Bounds without integrals for a sech-type well on the line

A particle on the line has H = −d²/dx² + V with V = −12 sech⁴x (ħ²/2m = 1). E₀ is its lowest energy. Enclose E₀ between the extremes of local energies.

The ground state has no node, so work among even states. Put y = sech²x ∈ (0, 1], so that y′ = −2y tanh x, tanh²x = 1 − y and V = −12y².

The positive function φ = exp(−∫W dx) has the local energy U = Hφ/φ = V + W′ − W². Barta's inequality gives E₀ ≥ inf U. If φ has finite energy, its energy is an average of U, so E₀ ≤ sup U too.

With W = (a + by) tanh x, U = −a² + (a² − 2ab + a − 2b)y + (2ab − b² + 3b − 12)y² + b²y³, and inf U is largest near a = 2.82 and b = 1.24. For W = (45/16 + 5y/4) tanh x,
  W′ = 5y/16 + 15y²/4 and W² = 2025/256 − 225y/256 − 175y²/32 − 25y³/16
  U = −2025/256 + 305y/256 − 89y²/32 + 25y³/16
  U + 1591/200 = 287/6400 + 305y/256 − 89y²/32 + 25y³/16 = (y − 9/10)²(1/32 + 25y/16) + (5/256 − 23y/1280) ≥ 0
so E₀ ≥ −1591/200 = −7.955.

The same form can make sup U small instead. For W = (117/40 + 23y/20) tanh x,
  W′ = 5y/8 + 69y²/20 and W² = 13689/1600 − 117y/64 − 1081y²/200 − 529y³/400
  U = −13689/1600 + 157y/64 − 629y²/200 + 529y³/400
  −317/40 − U = (1 − y)[(529/400)(y − 729/1058)² + 29/10580] ≥ 0
so E₀ ≤ −317/40 = −7.925. Here W → 117/40 as x → ∞, so φ is normalizable.

So −7.955 ≤ E₀ ≤ −7.925, a gap of 0.74% of the zero-point energy (4.07). Numerically (uncertified) E₀ ≈ −7.9310. On the same scale the lower bound misses it by 0.59%, and the upper by 0.15%.